Is the CCSD density matrix that of any state? Chlorine trifluoride (ClF₃) with Cl–F1 at 2.4 Å, (4e, 4o)

The model geometry is planar C2v, with these bond lengths in Å: Cl–F1 1.63; Cl–F2, Cl–F3 1.72. Angle: F1–Cl–F2 87°. From there Cl–F1 is set to 2.4 Å, the pieces moving rigidly. H is the Coulomb Hamiltonian of 4 electrons in the 4 natural orbitals of a ¹A₁ CASSCF/def2-SVP solution, with 20 inner orbitals (9 a₁, 1 a₂, 4 b₁, 6 b₂) kept full. This finite model is defined by its integrals in double precision, and its lower bounds say nothing about the continuum.

Orbitals (C2v labels; main atomic weights):
1 (a₁): σ*(Cl–F2, Cl–F3); F2/F3 2p 81%, Cl 3s 10%
2 (a₁): σ(Cl–F1); F1 2p 53%, Cl 3p 40%
3 (a₁): σ*(Cl–F1); F1 2p 47%, Cl 3p 44%
4 (b₂): σ*(Cl–F2, Cl–F3); Cl 3p 54%, F2/F3 2p 37%

The determinant Φ with occupations |2200⟩ lies at −756.9362 hartree. E is H's lowest singlet eigenvalue, in millihartree (mEh) from there, and −E will be called the correlation energy. Which positivity conditions do the CCSD moments break, and does that take the CCSD energy below E?

Energy bounds are rounded outwards (lower ones down, upper ones up), and the Hartree–Fock, MP2, CCSD and CCSD(T) energies towards E. The bounds' gaps, and the percentages that follow, come from the printed numbers, and are rounded up where marked ≤.

⟨H⟩ is linear in the one- and two-electron density matrices (the moments), so its minimum under conditions that every state obeys is a lower bound, here certified in interval arithmetic. The minimizing moments are called the optimum. With annihilators a, occupations n = a†a and their total N, ⟨B†B⟩ ≥ 0 for any linear combination B of monomials aa (D), a†a† (Q) or a†a (G). For aaa (T1) or a†aa (T2), the three-electron terms cancel in ⟨B†B + BB†⟩ ≥ 0. The moments are spin-invariant, and obey the sum rules ⟨X(N − 4)⟩ = ⟨XS_z⟩ = 0 for X = 1 or a†a.

Full CI (12 ¹A₁ functions) gives a state Ψ with the leading weights |2200⟩ 0.7000, |2020⟩ 0.2678, |0202⟩ 0.0229, |0022⟩ 0.0085, |1102⟩ 0.0004, |1012⟩ 0.0004. Ψ proves E ≤ −182.964 and is numerically exact, so a lower bound's gap to that is its own slack. MP2, CCSD (iterated from the CISD amplitudes) and CCSD(T) are floating-point values for the same H, on the restricted Hartree–Fock solution that Φ relaxes to. Its HOMO–LUMO gap is 0.36 hartree. In mEh from Φ, it lies at −2.864, MP2 at −101.956, CCSD at −182.312 and CCSD(T) at −183.580.

The CCSD moments are symmetrized matrix elements between its left (Λ) and right states. They obey the sum rules and give its energy, but since the two states differ, squares need not be positive. Like the optima, they are uncertified. In this selection, n with no arrow counts both spins.
rounded mean of | Ψ | CCSD | DQG+T1+T2 | DQG
n₁ | 1.936 | 1.937 | 1.936 | 1.935
n₂ | 1.446 | 1.448 | 1.446 | 1.446
n₃ | 0.553 | 0.552 | 0.553 | 0.553
n₄ | 0.064 | 0.063 | 0.064 | 0.066
a†₃↑a†₃↓a₂↓a₂↑ | −0.447 | −0.447 | −0.447 | −0.447
a†₄↑a†₄↓a₁↓a₁↑ | −0.174 | −0.174 | −0.174 | −0.176
a†₃↑a†₃↓a₁↓a₁↑ | −0.004 | −0.003 | −0.004 | −0.016

An eigenvalue is the least value of a condition's mean square over B with coefficients of norm 1. For the CCSD moments:
condition | eigenvalue | its operator B
D | −0.00030 | 0.67 a₄↓a₄↑ − 0.58 a₃↓a₃↑ − 0.36 a₂↓a₂↑ − 0.20 a₃↓a₂↑ + 0.20 a₃↑a₂↓ + …
Q | −0.00039 | 0.50 a†₁↑a†₂↓ − 0.50 a†₁↓a†₂↑ + 0.47 a†₂↑a†₂↓ + 0.42 a†₁↑a†₁↓ + 0.30 a†₃↑a†₃↓ + …
G | −0.00036 | 0.56 a†₁↑a₃↑ + 0.56 a†₁↓a₃↓ + 0.36 a†₂↑a₃↑ + 0.36 a†₂↓a₃↓ + 0.23 a†₃↑a₂↑ + …
T1 | −0.00028 | 0.69 a₄↑a₃↓a₁↑ − 0.69 a₄↑a₃↑a₁↓ + 0.11 a₄↑a₃↓a₂↑ − 0.11 a₄↑a₃↑a₂↓ + …
T2 | −0.0046 | 0.57 a†₂↓a₃↓a₃↑ − 0.47 n₃↓a₂↑ − 0.47 n₃↑a₂↑ + 0.33 n₂↓a₂↑ − 0.16 n₄↑a₂↑ + …

CCSD violates D, for example on orbitals 1 [σ*(Cl–F2, Cl–F3)], 2 [σ(Cl–F1)] and 3 [σ*(Cl–F1)]. Take B₁ = a₂↓a₁↑ and B₂ = a₃↑a₂↓.
rounded mean of | Ψ | CCSD
B₁†B₁ = n₁↑n₂↓ | 0.70020 | 0.69272
B₂†B₂ = n₂↓n₃↑ | 0.00005 | 0.00002
B₁†B₂ = −n₂↓a†₁↑a₃↑ | 0.00127 | 0.00629
In the last column the cross term's size exceeds the Cauchy–Schwarz limit √(0.69272×0.00002) = 0.00372. For B = B₁ − 73B₂, ⟨B†B⟩ = 0.69272 + 5329×0.00002 − 146×0.00629 = −0.11904, against 0.78123 in Ψ.

CCSD violates Q, for example on orbitals 1 [σ*(Cl–F2, Cl–F3)], 2 [σ(Cl–F1)] and 3 [σ*(Cl–F1)]. Take B₁ = a†₃↑a†₃↓, B₂ = a†₂↑a†₂↓ and B₃ = a†₁↑a†₂↓.
rounded mean of | Ψ | CCSD
B₁†B₁ = (1−n₃↑)(1−n₃↓) = 1 − n₃↑ − n₃↓ + n₃↑n₃↓ | 0.72324 | 0.72422
B₂†B₂ = (1−n₂↑)(1−n₂↓) = 1 − n₂↑ − n₂↓ + n₂↑n₂↓ | 0.27669 | 0.27576
B₃†B₃ = (1−n₁↑)(1−n₂↓) = 1 − n₁↑ − n₂↓ + n₁↑n₂↓ | 0.00893 | 0.00012
B₁†B₂ = a₃↓a₃↑a†₂↑a†₂↓ = a†₂↑a†₂↓a₃↓a₃↑ | −0.44690 | −0.44683
B₁†B₃ = a₃↓a₃↑a†₁↑a†₂↓ = a†₁↑a†₂↓a₃↓a₃↑ | −0.00487 | −0.00596
B₂†B₃ = −(1 − n₂↓)a†₁↑a₂↑ | 0.00216 | 0.00343
For B = 5B₁ + 8B₂ + 9B₃, the last column gives ⟨B†B⟩ = 25×0.72422 + 64×0.27576 + 81×0.00012 − 80×0.44683 − 90×0.00596 + 144×0.00343 = −0.02502, against 0.63323 in Ψ.

CCSD violates G, for example on orbitals 1 [σ*(Cl–F2, Cl–F3)], 2 [σ(Cl–F1)] and 3 [σ*(Cl–F1)]. Take B₁ = a†₃↓a₂↓, B₂ = a†₂↑a₃↑ and B₃ = a†₁↑a₃↑.
rounded mean of | Ψ | CCSD
B₁†B₁ = n₂↓(1−n₃↓) = n₂↓ − n₂↓n₃↓ | 0.72303 | 0.72411
B₂†B₂ = (1−n₂↑)n₃↑ = n₃↑ − n₂↑n₃↑ | 0.27652 | 0.27578
B₃†B₃ = (1−n₁↑)n₃↑ = n₃↑ − n₁↑n₃↑ | 0.00875 | 0.00002
B₁†B₂ = a†₂↓a₃↓a†₂↑a₃↑ = a†₂↑a†₂↓a₃↓a₃↑ | −0.44690 | −0.44683
B₁†B₃ = a†₂↓a₃↓a†₁↑a₃↑ = a†₁↑a†₂↓a₃↓a₃↑ | −0.00487 | −0.00596
B₂†B₃ = −n₃↑a†₁↑a₂↑ | 0.00221 | 0.00342
For B = 5B₁ + 8B₂ + 11B₃, the last column gives ⟨B†B⟩ = 25×0.72411 + 64×0.27578 + 121×0.00002 − 80×0.44683 − 110×0.00596 + 176×0.00342 = −0.04499, against 0.93304 in Ψ.

CCSD violates T1, for example on orbitals 1 [σ*(Cl–F2, Cl–F3)], 2 [σ(Cl–F1)] and 3 [σ*(Cl–F1)]. Take B₁ = a₂↑a₁↓a₁↑ and B₂ = a₃↓a₂↑a₁↑ (braces are anticommutators).
rounded mean of | Ψ | CCSD
{B₁†, B₁} = n₁↑n₁↓n₂↑ + (1−n₁↑)(1−n₁↓)(1−n₂↑) = 1 − n₁↑ − n₁↓ − n₂↑ + n₁↑n₁↓ + n₁↑n₂↑ + n₁↓n₂↑ | 0.70847 | 0.69261
{B₂†, B₂} = n₁↑n₂↑n₃↓ + (1−n₁↑)(1−n₂↑)(1−n₃↓) | 0.00020 | −0.00002
{B₁†, B₂} = −[n₁↑n₂↑ − (1−n₁↑)(1−n₂↑)]a†₁↓a₃↓ = (1 − n₁↑ − n₂↑)a†₁↓a₃↓ | 0.00254 | 0.00633
The last column's −0.00002 for B₂ is already impossible, and the cross term makes it worse. For B = B₁ − 64B₂, ⟨B†B + BB†⟩ = 0.69261 − 4096×0.00002 − 128×0.00633 = −0.19955, against 1.20255 in Ψ.

CCSD violates T2, for example on orbitals 1 [σ*(Cl–F2, Cl–F3)], 2 [σ(Cl–F1)] and 3 [σ*(Cl–F1)]. Take B₁ = a†₃↓a₂↓a₂↑, B₂ = n₁↓a₃↑ and B₃ = n₃↓a₃↑, with {B₁†, B₂} = 0.
rounded mean of | Ψ | CCSD
{B₁†, B₁} = n₂↑n₂↓(1−n₃↓) + (1−n₂↑)(1−n₂↓)n₃↓ = n₃↓ + n₂↑n₂↓ − n₂↑n₃↓ − n₂↓n₃↓ | 0.9993 | 0.9998
{B₂†, B₂} = n₁↓n₃↑ + n₁↓(1−n₃↑) | 0.9682 | 0.9685
{B₃†, B₃} = n₃↑n₃↓ + (1−n₃↑)n₃↓ | 0.2766 | 0.2758
{B₁†, B₃} = a†₂↑a†₂↓a₃↓a†₃↓a₃↓a₃↑ = a†₂↑a†₂↓a₃↓a₃↑ | −0.4469 | −0.4468
{B₂†, B₃} = n₁↓n₃↑n₃↓ + n₁↓(1−n₃↑)n₃↓ = n₁↓n₃↓ | 0.2678 | 0.2758
For B = 3B₁ − 2B₂ + 7B₃, the last column gives ⟨B†B + BB†⟩ = 9×0.9998 + 4×0.9685 + 49×0.2758 − 42×0.4468 − 28×0.2758 = −0.1016, against 0.1517 in Ψ.

The lower bounds L are:
conditions | L | gap over −E | seconds
DQ | −199.309 | 8.9% | 0.02
DQG | −183.488 | 0.29% | 0.03
DQG+T1 | −183.212 | 0.14% | 0.04
DQG+T1+T2 | −182.965 | ≤ 0.00055% | 0.08
Each comes with an identity ⟨H⟩ − L = a sum of squares, which holds for any moments that obey the sum rules. Split by condition, the certificates found give, in mEh:
certificate | moments | D | Q | G | T1 | T2 | rounding | ⟨H⟩ − L
DQ | Ψ | 13.586 | 2.758 | – | – | – | 0.001 | 16.345
DQ | CCSD | 14.119 | 2.879 | – | – | – | −0.001 | 16.997
DQG | Ψ | 0.036 | 0.120 | 0.366 | – | – | 0.002 | 0.524
DQG | CCSD | 0.665 | 0.169 | 0.342 | – | – | 0.000 | 1.176
DQG+T1 | Ψ | 0.013 | 0.042 | 0.177 | 0.016 | – | 0.000 | 0.248
DQG+T1 | CCSD | 0.485 | 0.219 | −0.006 | 0.203 | – | −0.001 | 0.900
DQG+T1+T2 | Ψ | 0.000 | 0.000 | 0.000 | 0.000 | 0.000 | 0.001 | 0.001
DQG+T1+T2 | CCSD | 0.000 | 0.000 | 0.000 | 0.031 | 0.621 | 0.001 | 0.653

CCSD is at least 0.652 mEh above E (about 0.36% of −E), although no state has its moments. DQG already shows that CCSD(T) is below E, and DQG+T1+T2 puts it at least 0.615 mEh below (about 0.34% of −E). MP2 is at least 81.008 mEh above E (about 44% of −E).